Critical couplings of the hard sphere with a van der Waals tail, from Birman–Schwinger traces

In the continuum in three dimensions, H = −∇² − g v(r) (ħ = 1, mass ½), with v(r) = 1/r⁶ outside a hard core at r = 1, where the wavefunction vanishes. Bound states with ℓ = 0 appear at couplings g₁ < g₂ < …. Bound the first two from the sums Tₙ = Σⱼ gⱼ⁻ⁿ, then repeat for ℓ = 1 and for ℓ = 2.

Bounds are rounded outwards (lower ones down, upper ones up). Percentages come from the printed numbers.

At zero energy the decaying radial function is f/r, with f″ = −g v f and f(∞) = 1. It fits the core when the Jost function D(g) = f(1) vanishes. In f = Σ(−g)ⁿfₙ, with f₀ = 1, the step from v fₙ to fₙ₊₁ turns r^(−p) into r^(2−p)/((p − 2)(p − 1)). With D = Σ(−g)ⁿdₙ:

v f₀ = 1/r⁶
f₁ = 1/(20r⁴)
d₁ = 1/20 = 0.05
v f₁ = 1/(20r¹⁰)
f₂ = 1/(1440r⁸)
d₂ = 1/1440 ≈ 0.0006944444
v f₂ = 1/(1440r¹⁴)
f₃ = 1/(224640r¹²)
d₃ = 1/224640 ≈ 4.451567×10⁻⁶
v f₃ = 1/(224640r¹⁸)
f₄ = 1/(61102080r¹⁶)
d₄ = 1/61102080 ≈ 1.636605×10⁻⁸
d₅ = 1/25662873600, d₆ = 1/15397724160000

Decimals are shown rounded, and later steps use unrounded values. D is the determinant Π(1 − g/gⱼ) of a positive kernel, so T₁ = d₁, T₂ = d₁T₁ − 2d₂, and so on by Newton's identities:

T₂ = 1/400 − 1/720 = 1/900 ≈ 0.001111111
T₃ = 1/18000 − 1/28800 + 1/74880 = 1/29250 ≈ 0.00003418803
T₄ = 1/585000 − 1/1296000 + 1/4492800 − 1/15275520 = 49/44752500 ≈ 1.094911×10⁻⁶
T₅ ≈ 3.532657×10⁻⁸, T₆ ≈ 1.141538×10⁻⁹

Positivity means Tₙ^(−1/n) < g₁ < Tₙ₋₁/Tₙ. By Bonferroni's inequalities, the first zero of D cut off at order n is a lower bound for odd n and an upper one for even n. A validated node count gives 30.933346 < g₁ < 30.933347, and brackets give each printed bound's relative error, from the middle of that interval.

n | Tₙ^(−1/n) | Tₙ₋₁/Tₙ | zero at order n
1 | 20.0 (35%) | none | 20.0 (35%)
2 | 30.00 (3.0%) | 45.0 (45%) | none
3 | 30.81 (0.40%) | 32.5 (5.1%) | 30.23 (2.3%)
4 | 30.914 (0.063%) | 31.23 (0.96%) | 30.993 (0.19%)
5 | 30.9299 (0.011%) | 30.994 (0.20%) | 30.9303 (0.0098%)
6 | 30.93273 (0.0020%) | 30.947 (0.044%) | 30.93347 (0.00040%)

Four traces also define a 2×2 Ritz problem, (T₁ − gT₂)(T₃ − gT₄) = (T₂ − gT₃)², or g² − 351g + 9945 = 0. Its roots G₁ ≈ 31.087 and G₂ ≈ 319.91 give g₁ ≤ 31.09, 1.9 times closer than T₃/T₄, and g₂ ≤ 320. Taking G₂⁻⁴ ≈ 9.55×10⁻¹¹ out of T₄ raises that trace's bound from 30.91400 to g₁ ≥ 30.91468, which removes 3.5% of its error. Taking G₁⁻² ≈ 0.0010348 out of T₂ gives g₂ ≥ 114, which is 18% below the node count's g₂ ≈ 139.53.

For ℓ = 1, the divisor is (p − 2)(p + 1):
v f₀ = 1/r⁶
f₁ = 1/(28r⁴)
d₁ = 1/28 ≈ 0.03571429
v f₁ = 1/(28r¹⁰)
f₂ = 1/(2464r⁸)
d₂ = 1/2464 ≈ 0.0004058442
v f₂ = 1/(2464r¹⁴)
f₃ = 1/(443520r¹²)
d₃ = 1/443520 ≈ 2.254690×10⁻⁶
d₄ = 1/134830080
T₂ = 1/784 − 1/1232 = 1/2156 ≈ 0.0004638219
T₃ = 1/60368 − 1/68992 + 1/147840 = 1/113190 ≈ 8.834703×10⁻⁶
T₄ = 1/3169320 − 1/5312384 + 1/12418560 − 1/33707520 = 59/331193940 ≈ 1.781434×10⁻⁷
Then g² − 495g + 21945 = 0, so 48.676 ≤ g₁ ≤ 49.23 and, from T₂, 139 ≤ g₂ ≤ 446.

For ℓ = 2, the divisor is (p − 2)(p + 3):
v f₀ = 1/r⁶
f₁ = 1/(36r⁴)
d₁ = 1/36 ≈ 0.02777778
v f₁ = 1/(36r¹⁰)
f₂ = 1/(3744r⁸)
d₂ = 1/3744 ≈ 0.0002670940
v f₂ = 1/(3744r¹⁴)
f₃ = 1/(763776r¹²)
d₃ = 1/763776 ≈ 1.309284×10⁻⁶
d₄ = 1/256628736
T₂ = 1/1296 − 1/1872 = 1/4212 ≈ 0.0002374169
T₃ = 1/151632 − 1/134784 + 1/254592 = 1/322218 ≈ 3.103489×10⁻⁶
T₄ = 1/11599848 − 1/15769728 + 1/27495936 − 1/64157184 = 23/527793084 ≈ 4.357768×10⁻⁸
Then g² − 663g + 41769 = 0, so 69.21 ≤ g₁ ≤ 70.5 and, from T₂, 166 ≤ g₂ ≤ 593.

In these two cases node counts give g₁ ≈ 48.749 and 69.403, and g₂ ≈ 177.03 and 217.44, so g₂/g₁ goes from 4.51 to 3.63 and 3.13. Bargmann's 1/T₁ now falls short of g₁ by 43% and 48%, and T₂^(−1/2) by 4.8% and 6.5%. Since 70.5 < 114, the first ℓ = 2 level binds before the second ℓ = 0 level.